Borromean windows of AABC and its parts, in soft-core wells

Particles move in the three-dimensional continuum at zero total momentum, with H = Σkᵢpᵢ² + gΣxᵢⱼ v(rᵢⱼ), p = −i∇ and v(r) = exp(−(r/0.5)²) − exp(−r²). Here k = ħ²/2m is 1/10 for A, 1 for B and 1 for C, and x is 0 for AA, 1 for AB, 0.7 for AC and 0.91 for BC. Like particles are bosons. For AAB, AAC, ABC and AABC, numbered as written, bound the critical g above which H has negative spectrum. Which can be bound while none of their parts is?

Bounds are rounded outwards (lower ones down, upper ones up), which can only narrow a proved window. The table's ratios come from the printed bounds, and are also rounded outwards.

Counting nodes at zero energy shows that p² + gv first binds at g₀ ∈ [3.3324, 3.3325]. So a pair binds at g₀(kᵢ + kⱼ)/x, which is in [3.665, 3.666] for AB, [5.236, 5.237] for AC and [7.323, 7.325] for BC.
If the kinetic energy T is at least Σaᵢⱼpᵢⱼ², with each pᵢⱼ conjugate to rᵢⱼ, then H ≥ 0 for g ≤ g₀ min(a/x). The naive shares (kᵢ + kⱼ)/(number of bodies − 1) drop each pair's overall motion, and Hall and Post's (kᵢ + kⱼ)(mᵢ + mⱼ)/Σm do not. Better still, take a simplex with squared edges Dᵢⱼ, put (Dⱼₗ − Dᵢₗ)/2Dᵢⱼ of each spectator's pₗ into pᵢⱼ, match T whenever pᵢ = −pⱼ and the rest vanish, and tune D until a is nearly proportional to x. Shares and their equations are exact rationals, used unrounded, and decimals of a/x are rounded down. In the other direction, a trial state has negative energy above g = ⟨T⟩/⟨−Σxv⟩.

AAB. For AB, the naive a/x = 11/20 gives 1.832, and Hall and Post's 0.5761 gives 1.919. Edges D₁₂ = 10 and D₁₃ = 14 give p₁₂ = (p₁ − p₂)/2 and p₁₃ = (p₁ − p₃)/2 + (1/7)p₂. Matching needs
a₁₂ + (25/98) a₁₃ = 0.2
(1/4) a₁₂ + 1.4133 a₁₃ ≈ 1.1
so T ≈ 0.001512 p₁₂² + 0.7781 (p₁₃² + p₂₃²). Now a/x ≥ 0.7780, and nothing binds up to 2.592. A Gaussian with ⟨r²⟩ ≈ (2.63, 3.67) has ⟨T⟩ ≤ 0.9542 and ⟨Σxv⟩ ≤ −0.2557, so its energy is negative from g = 3.732.

AAC. For AC, the naive a/x = 11/14 gives 2.618, and Hall and Post's 0.8231 gives 2.742. Edges D₁₂ = 10 and D₁₃ = 14 give p₁₂ = (p₁ − p₂)/2 and p₁₃ = (p₁ − p₃)/2 + (1/7)p₂. Matching needs
a₁₂ + (25/98) a₁₃ = 0.2
(1/4) a₁₂ + 1.4133 a₁₃ ≈ 1.1
so T ≈ 0.001512 p₁₂² + 0.7781 (p₁₃² + p₂₃²). Now a/x ≥ 1.111, and nothing binds up to 3.702. A Gaussian with ⟨r²⟩ ≈ (2.63, 3.67) has ⟨T⟩ ≤ 0.9542 and ⟨Σxv⟩ ≤ −0.1790, so its energy is negative from g = 5.331.

ABC. For AB, AC and BC, the naive a/x = (11/20, 11/14, 1.098) gives 1.832, and Hall and Post's (1.008, 1.440, 0.3663) gives only 1.220. Edges D₁₂ = 23, D₁₃ = 38 and D₂₃ = 51 give p₁₂ = (p₁ − p₂)/2 + (13/46)p₃, p₁₃ = (p₁ − p₃)/2 + (7/19)p₂ and p₂₃ = (p₂ − p₃)/2 + (5/34)p₁. Matching needs
a₁₂ + 0.0173 a₁₃ + 0.1246 a₂₃ ≈ 1.1
0.0473 a₁₂ + a₁₃ + 0.4187 a₂₃ ≈ 1.1
0.6125 a₁₂ + 0.7542 a₁₃ + a₂₃ ≈ 2
so T ≈ 0.9778 p₁₂² + 0.6827 p₁₃² + 0.8862 p₂₃². Now a/x ≥ (0.9777, 0.9753, 0.9738), and nothing binds up to 3.245. A Gaussian with ⟨r²⟩ ≈ (3.00, 3.93, 5.52) has ⟨T⟩ ≤ 1.491 and ⟨Σxv⟩ ≤ −0.3142, so its energy is negative from g = 4.746.

AABC. For AB, AC and BC, the naive a/x = (11/30, 11/21, 0.7326) gives 1.221, and Hall and Post's (11/20, 11/14, 0.1998) gives only 0.665. Edges D₁₂ = 32, D₁₃ = 48, D₁₄ = 74 and D₃₄ = 95 give p₁₂ = (p₁ − p₂)/2, p₁₃ = (p₁ − p₃)/2 + (1/6)p₂ + (7/32)p₄, p₁₄ = (p₁ − p₄)/2 + (21/74)p₂ + (47/148)p₃ and p₃₄ = (p₃ − p₄)/2 + (13/95)(p₁ + p₂). Matching needs
a₁₂ + (2/9) a₁₃ + 0.0935 a₁₄ ≈ 0.2
(1/4) a₁₂ + (13/9) a₁₃ + 0.0344 a₁₄ + 0.1319 a₃₄ ≈ 1.1
(1/4) a₁₂ + 0.0818 a₁₃ + 1.6143 a₁₄ + 0.4056 a₃₄ ≈ 1.1
1.0332 a₁₃ + 1.3368 a₁₄ + a₃₄ ≈ 2
so T ≈ 0.0007211 p₁₂² + 0.6919 (p₁₃² + p₂₃²) + 0.4869 (p₁₄² + p₂₄²) + 0.6342 p₃₄². Now a/x ≥ (0.6919, 0.6955, 0.6969), and nothing binds up to 2.305. A Gaussian with ⟨r²⟩ ≈ (2.05, 3.16, 4.15, 5.51) has ⟨T⟩ ≤ 1.776 and ⟨Σxv⟩ ≤ −0.5293, so its energy is negative from g = 3.356.

Sums of correlated Gaussians (their number and time in brackets) give upper bounds. A cluster also has negative spectrum once any part of it does, which gives the better upper bound 3.666 for ABC (from AB). The last column is the critical g relative to the g at which one of the cluster's pairs first binds, so it is at most 1.
cluster | critical g ≥ | ≤, small basis | ≤, large basis | ratio
AAB | 2.592 | 3.067 (8, 0.2 s) | 3.059 (32, 1.6 s) | [0.707, 0.835]
AAC | 3.702 | 4.381 (8, 0.2 s) | 4.369 (32, 1.5 s) | [0.706, 0.835]
ABC | 3.245 | 3.847 (8, 0.1 s) | 3.679 (32, 0.6 s) | [0.885, 1.000]
AABC | 2.305 | 2.893 (10, 0.3 s) | 2.875 (48, 6.4 s) | [0.628, 0.785]
AAB is bound with no bound part for 3.059 < g ≤ 3.665. AAC is bound with no bound part for 4.369 < g ≤ 5.236. For ABC no window below the pair's 3.665 is proved. AABC has negative spectrum before any pair does, but AAB is only excluded up to 2.592, so which of them binds first is undecided.